The lowest energy per electron in the attractive Hubbard model on the square lattice of plaquettes

Spin-½ electrons move on an infinite two-dimensional lattice with sites A, B, C and D in each cell. Each cell's bonds, with the far end's cell offset in brackets, are of two types:
  α (in plaquettes): A–B, A–C, B–D, C–D, with t = 1
  β (between plaquettes): B–A(1,0), D–C(1,0), C–A(0,1), D–B(0,1), with t = 0.7
Each site has four bonds.

  H = −Σ_bonds t T_ij + Σ_sites U d_i,

with T_ij = Σ_σ (c†_iσ c_jσ + h.c.), n_i = n_i↑ + n_i↓ and d_i = n_i↑ n_i↓. Here U = −3. What is the least x = x_c for which H + xN ≥ 0 at every electron number N? Then −x_c is the infimum of the energy per electron.

Bounds are rounded outwards (lower ones down, upper ones up), and Lanczos's values of Δ up. Percentages come from the printed bounds.

A lower bound on x_c. A pair of energy Δ shows that x_c ≥ −Δ/2. At wave vector k the one-electron levels solve ε⁴ − (5.96 + 2.8 cos k₁ + 2.8 cos k₂)ε² + 1.96 + 0.98 cos 2k₁ − 1.96 cos(k₁ + k₂) − 1.96 cos(k₁ − k₂) + 0.98 cos 2k₂ = 0. Apply c†_A↑ c†_A↓ + c†_B↑ c†_B↓ + c†_C↑ c†_C↓ + c†_D↑ c†_D↓, summed over the cells R with phase exp(ik·R) at k = (0, 0), to the empty lattice. Lanczos's recursion from this state has the diagonal elements −3, 0, 0, 0, 0 and squared couplings 11.92, 54202/3725, ≈10.300, ≈13.214. Numbers marked ≈ are rounded from exact fractions, which the later steps use. Two vectors give Δ = −1.5 − √(2.25 + 11.92) ≤ −5.2643, and further ones −6.1500, −6.4512 and −6.6154.
A larger basis has every configuration, up to translation, that H reaches in a few steps from a pair within one site. With 100 of them, the lowest Δ is about −6.483 at k = (0, 0), −6.294 at (0, π/2), −5.924 at (0, π), −6.312 at (π/3, π/3), −5.833 at (2π/3, 2π/3), −5.734 at (π, π/2) and −5.363 at (π, π). At k = (0, 0) the proved bounds are:
steps | configurations | x_c is at least
1 | 20 | 2.6321
2 | 52 | 3.0759
3 | 100 | 3.2417
4 | 164 | 3.3191
6 | 340 | 3.3824
9 | 724 | 3.4109
10 | 884 | 3.4148
One electron at k = (0, 0) has energy at most −3.4000, so x_c ≥ 3.4, which is no better.

An upper bound. Spread the terms of one cell of H + xN over equivalent places in a cluster operator h, or in several (I, II, …). The whole is then a positive sum of symmetric copies of these, so if the empty state is lowest in each, it is an exact ground state. The table has the least x for which this was proved, with each type of term's total shared equally and with the shares optimized. In equal sharing, each of several clusters counts once for every symmetric copy that it has per cell. All sites are equivalent. Sites are named by position, so B10 is site B of cell (1,0).
row | sites | bonds | equal weights | optimized | excess over 3.4148 | seconds
(a) | A00 B00; B00 A10 | 1α; 1β | 4.820 | 4.232 | 24% | <0.1
(b) | B00 D00 A10 | 1α 1β | 4.351 | 4.007 | 17% | <0.1
(c) | B00 D00 A10 C10 | 2α 2β | 3.899 | 3.899 | 14% | <0.1
(d) | A00 B00 D00 A10 | 2α 1β | 4.596 | 3.885 | 14% | <0.1
(e) | A00 B00 C00 D00 A01 | 4α 1β | 4.680 | 3.819 | 12% | 0.1
(f) | B00 C00 D00 B01 C10 | 2α 2β | 4.890 | 3.806 | 11% | 0.1
(g) | A00 B00 C00 D00 A01 B01 | 5α 2β | 4.047 | 3.763 | 10% | 0.3
(h) | A00 B00 C00 D00 B01 C10 | 4α 2β | 4.392 | 3.756 | 10% | 0.3
(i) | A00 B00 C00 D00 A01 B01 C01 | 6α 2β | 4.381 | 3.726 | 9.1% | 2
(j) | A00 B00 C00 D00 A01 B01 C10 | 5α 3β | 4.147 | 3.719 | 8.9% | 1
(k) | A00 B00 C00 D00 A01 B01 C01 D01 | 8α 2β | 4.551 | 3.697 | 8.3% | 4

Row (a), with sites numbered from 1 as listed, has bonds α 12 in I and β 12 in II. At x = 4.24, take
  h on I = −4 T_12 − 7.059(d_1 + d_2)/2 + 9.974(n_1 + n_2)/2.
  h on II = −2.8 T_12 − 4.941(d_1 + d_2)/2 + 6.986(n_1 + n_2)/2.
With 1, 2, … electrons the lowest levels are all positive: about 0.99, 0.02, 7.43, 12.89 on I; 0.69, 0.02, 5.21, 9.03 on II. So x_c ≤ 4.24. The table's 4.232 has a separate certificate, not shown, with less rounded coefficients.

Row (b) has bonds α 12, β 13. At x = 4.01, take
  h = −4 T_12 − 2.8 T_13 − 8.425 d_1 − 2.957 d_2 − 0.618 d_3 + 9.23 n_1 + 4.432 n_2 + 2.378 n_3.
The levels are all positive: about 0.61, 0.01, 2.65, 4.58, 13.99, 20.08. So x_c ≤ 4.01. The table's 4.007 has a separate certificate.

Row (e) has bonds α 12 13 24 34, β 35. At x = 3.82, take
  h = −0.433(T_12 + T_24)/2 − 3.567(T_13 + T_34)/2 − 2.8 T_35 − 3.358(d_1 + d_4)/2 + 0.393 d_2 − 7.138 d_3 − 1.897 d_5 + 4.297(n_1 + n_4)/2 + 0.101 n_2 + 7.911 n_3 + 2.971 n_5.
The levels are all positive: about 0.001, 0.002, 0.20, 0.70, 2.45, 3.26, 5.19, 6.24, 13.99, 18.56. So x_c ≤ 3.82. The table's 3.819 has a separate certificate.

Row (g) has bonds α 12 13 24 34 56, β 35 46. At x = 3.77, take
  h = 0.214 T_12 − 1.448(T_13 + T_24)/2 − 2.012 T_34 − 0.754 T_56 − 2.8(T_35 + T_46)/2 + 0.118(d_1 + d_2)/2 − 8.436(d_3 + d_4)/2 − 3.682(d_5 + d_6)/2 + 0.615(n_1 + n_2)/2 + 9.736(n_3 + n_4)/2 + 4.729(n_5 + n_6)/2.
The levels are all positive: about 0.01, 0.01, 0.02, 0.05, 0.76, 1.38, 3.42, 4.57, 7.42, 9.13, 14.52, 18.16. So x_c ≤ 3.77. The table's 3.763 has a separate certificate.

Row (k) is best, and equal weights reach only 3.899. Result: 3.4148 ≤ x_c ≤ 3.697. So no larger complex can lie more than 0.2822 per electron below the best of the trial states. The upper bound comes from row (k), by a separate certificate that is not shown.